Quantum bond vibrations in a C₁₆H₁₂ skeleton with one four-membered ring and two six-membered rings

In a Su–Schrieffer–Heeger model without Coulomb terms, 16 π electrons in all, each of spin ½, move on 16 carbon atoms, bonded along 1–2–3–4–5–6–7–8–9–10–11–12–13–10, 5–16–15–14–7, 11–14. The one-electron matrix h has −t on each of the 18 bonds, and each t is the coordinate of its own untruncated oscillator, with the potential (t − 1)²/κ and the quantum ω. In units of an unstrained bond's hopping, κ = 0.6 and ω = 0.05. Enclose the ground energy E, counted from the free oscillators' zero-point energy.

Bounds are rounded outwards (lower ones down, upper ones up), and both terms of a bond's energy are rounded so as to lower it. The tables' gaps come from the printed numbers.

At t = 1, det(x + h) = x¹⁶ − 18x¹⁴ + 126x¹² − 441x¹⁰ + 824x⁸ − 806x⁶ + 370x⁴ − 60x² + 1. The occupied Hückel levels are −2.486, −2.075, −1.676, −1.439, −1.250, −0.877, −0.536, −0.137, which before rounding give −20.950. A Lewis structure that doubles 1–2, 3–4, 5–16, 6–7, 8–9, 10–13, 11–12, 14–15, at t = 1.6, gives E ≤ −8·2.6 = −20.8.

At any geometry the electrons' energy is at least −tr|X|, with X = h − μ, and tr|X| ≤ tr(A + XA⁻¹X)/2 for every matrix A > 0. That is quadratic in the t's, so H lies above a set of softened harmonic oscillators. For μ = 0 and a diagonal A, each atom adds −A/2. A bond gains −ct², with c the mean of 1/A on its two atoms, and its ground energy is −c/(1 − κc) + (ω/2)(√(1 − κc) − 1).
A = 2.1, as in McClelland's bound, gives E ≥ −16·1.05 − 18(0.6667 + 0.0039) = −28.8708. Better, take A = 1.5 on the one atom with one bond, 2 on the ten atoms with two bonds and 2.4 on the five atoms with three bonds:
one bond of type 1–2: c = 7/12, 1 − κc = 13/20, energy −0.8975 − 0.0049
five bonds of type 2–2: c = 1/2, 1 − κc = 7/10, energy −0.7143 − 0.0041
nine bonds of type 2–3: c = 11/24, 1 − κc = 29/40, energy −0.6322 − 0.0038
three bonds of type 3–3: c = 5/12, 1 − κc = 3/4, energy −0.5556 − 0.0034
So E ≥ −(1·1.5 + 10·2 + 5·2.4)/2 − 1·0.9024 − 5·0.7184 − 9·0.636 − 3·0.559 = −28.6454.

From above, relaxing the bonds to t = 1 + κp, with p the bond order, moves the levels to −3.29, −2.76, −2.28, −1.98, −1.68, −1.25, −0.91, −0.47, at an elastic cost of 4.181. From the unrounded levels, that determinant gives E ≤ −25.066, and mixing in states with one phonon and one electron–hole pair gives E ≤ −25.092 (20 ms). The unrounded levels' HOMO–LUMO gap goes from 0.274 to 0.930. The tables give upper minus lower bound relative to the upper bound's gain over Hückel, here 4.142. The choice A = |X|, with μ at the Fermi level, makes the inequality exact at one geometry. At the relaxed one its diagonal is 1.42, 1.91, 1.78, 1.76, 2.13, 1.71, 2.14, 1.73, 1.85, 1.94, 1.89, 1.64, 1.63, 2.12, 1.80, 1.80. The first two rows are worked above, and each later bound is a separate certificate with a full matrix A.
A | E ≥ | gap
a number | −28.8708 | 91%
by number of bonds | −28.6454 | 86%
|X| with every t ≈ 1.35 | no bound: the oscillators are unstable | undefined
|X| at the relaxed geometry | −25.194 | 2.5%
optimized (9 ms) | −25.192 | 2.4%

At the relaxed geometry the comparison potential touches the true one and is convex, so for classical nuclei that geometry is the global minimum (to 10⁻⁶ in energy). The optimized A leaves frequencies of 0.31 to 0.88 times ω. Against the determinant it loses 0.126, 1.0% of that in the potential's minimum and 99.0% in zero-point energy, while the phonon admixture gains 0.026. Uncertified:
bonds | Hückel p | relaxed t | mean t in the lower bound
1–2 | 0.87 | 1.55 | 1.55
2–3 | 0.48 | 1.24 | 1.24
3–4 | 0.79 | 1.51 | 1.50
4–5 | 0.46 | 1.23 | 1.24
5–6 | 0.66 | 1.42 | 1.41
5–16, 14–15 | 0.51 | 1.30 | 1.30
6–7 | 0.56 | 1.32 | 1.32
7–8 | 0.60 | 1.36 | 1.35
7–14 | 0.45 | 1.29 | 1.29
8–9 | 0.62 | 1.40 | 1.40
9–10 | 0.68 | 1.40 | 1.39
10–11 | 0.60 | 1.39 | 1.37
10–13 | 0.18 | 1.07 | 1.09
11–12 | 0.20 | 1.08 | 1.10
11–14 | 0.63 | 1.37 | 1.37
12–13 | 0.90 | 1.57 | 1.56
15–16 | 0.77 | 1.47 | 1.47

one change | range of relaxed t | E ≥, relaxed A | E ≥, optimized A | E ≤ | gap
ω = 0.03 | as above | −25.143 | −25.143 | −25.082 | 1.5%
ω = 0.3 | as above | −25.825 | −25.783 | −25.205 | 14%
ω = 0.5 | as above | −26.330 | −26.224 | −25.279 | 22%
ω = 1 | as above | −27.593 | −27.237 | −25.428 | 40%
κ = 0.1 | 1.02 to 1.09 | −21.658 | −21.658 | −21.631 | 4.0%
κ = 0.2 | 1.03 to 1.19 | −22.364 | −22.363 | −22.317 | 3.4%
κ = 0.3 | 1.04 to 1.28 | −23.069 | −23.068 | −23.006 | 3.0%
κ = 1.2 | 1.10 to 2.17 | unstable | −29.492 | −29.333 | 1.9%
κ = 1.5 | 1.11 to 2.47 | unstable | −31.672 | −31.480 | 1.8%